9 repelling beads joined by 13 springs

Classical beads a to i move in three dimensions. Each of the springs ab, ah, ai, bc, bh, cd, de, df, dh, ef, ei, fg, gh has the energy r²/2, and each of the 36 pairs of beads adds 1/r, r being their distance. Springs can cross. Enclose the lowest energy E₀.

Bounds are rounded outwards (lower ones down, upper ones up), the best c down, and energies in other dimensions up. Gaps come from the printed bounds.

For any w > 0, 1/r ≥ m(w) − wr²/2 with m = (3/2)w^(1/3), and equality at w = 1/r³. Giving each pair a weight w leaves Σ m(w) plus a quadratic form in the positions, with the matrix Ω = L − L(w), where L is the springs' graph Laplacian and L(w) that of the weights. So Ω ⪰ 0 proves E₀ ≥ Σ m(w).

Equal weights. The degrees are 3, 3, 2, 4, 3, 3, 2, 4, 2, and det(λ − L) = λ(λ − 3)(λ − 4)(λ² − 6λ + 6)(λ⁴ − 13λ³ + 56λ² − 92λ + 50). Its lowest nonzero root, 1.1792, must cover the eigenvalue 9w of L(w), so w = 0.131 (rounded down) and E₀ ≥ 27.42.

Paths. There are 13, 17, 6 pairs at graph distances D = 1, 2, 3. Try w = c/D³. By Cauchy–Schwarz a pair's r² is at most D times the sum of r² along a shortest path, so it loads each spring there by c/D², shared equally among such paths. The loads, divided by c, are
dh: 1 + 4/4 + (4/3)/9 = 2.1481
cd gh: 1 + 3/4 + (11/6)/9 = 1.9537
ai ei: 1 + 3/4 + (5/3)/9 = 1.9352
ah de: 1 + 3/4 + (7/6)/9 = 1.8796
bc fg: 1 + 2/4 + (3/2)/9 = 1.6667
bh df: 1 + 2/4 + (4/3)/9 = 1.6481
ab ef: 1 + 2/4 + (5/6)/9 = 1.5926
Loads up to 1 keep Ω ⪰ 0, so c ≈ 0.4655. The unrounded c gives m ≈ 1.1625, 0.5813, 0.3875 and E₀ ≥ 27.31. Testing Ω directly allows c = 0.627, for 30.17.

Free weights. E is convex in the Gram matrix of the beads, so its minimum in 8 dimensions is easy to find, and its unrounded distances give the best w, here rounded down.
pairs | D | r | w | m
ab ef | 1 | 1.199 | 0.58 | 1.25093
ah de | 1 | 1.255 | 0.505 | 1.19451
ai ei | 1 | 1.335 | 0.42 | 1.12333
bc fg | 1 | 1.227 | 0.54 | 1.22149
bh df | 1 | 1.178 | 0.611 | 1.27283
cd gh | 1 | 1.364 | 0.393 | 1.09872
dh | 1 | 1.296 | 0.459 | 1.15708
ac eg | 2 | 2.107 | 0.106 | 0.70989
ad eh | 2 | 1.946 | 0.135 | 0.76949
ae | 2 | 2.059 | 0.114 | 0.72732
ag ce | 2 | 2.446 | 0.0683 | 0.61315
bd fh | 2 | 1.796 | 0.172 | 0.83419
bg cf | 2 | 2.512 | 0.063 | 0.59686
bi fi | 2 | 2.325 | 0.0795 | 0.64498
ch dg | 2 | 1.702 | 0.202 | 0.88012
di hi | 2 | 2.050 | 0.116 | 0.73155
af be | 3 | 2.562 | 0.0594 | 0.58527
bf | 3 | 2.744 | 0.0483 | 0.54627
cg | 3 | 2.650 | 0.0537 | 0.56591
ci gi | 3 | 2.738 | 0.0486 | 0.54740
Ω has the diagonal 1.012, 0.847, 0.525, 1.407, 1.012, 0.847, 0.525, 1.407, 0.672, and exact elimination finds only the positive pivots 1.01, 0.673, 0.257, 0.415, 0.681, 0.02, 0.008, 0.003. So E₀ ≥ 31.146. Weights of 14 digits (<0.01 s) give 31.167607, and with the best of 150 descents in 3D,
31.167607 ≤ E₀ ≤ 31.167608.

Relative to the upper bound, the gap is 12% with equal weights, 12% with paths, 3.2% with the best c and under 0.0001% with free weights. The relaxed optimum spans 3 dimensions (numerically), with Σx² = 7.34, 5.34, 2.90 along its principal axes. The best energies found in 1D (42.7740) and in 2D (32.0547) obey the same bound.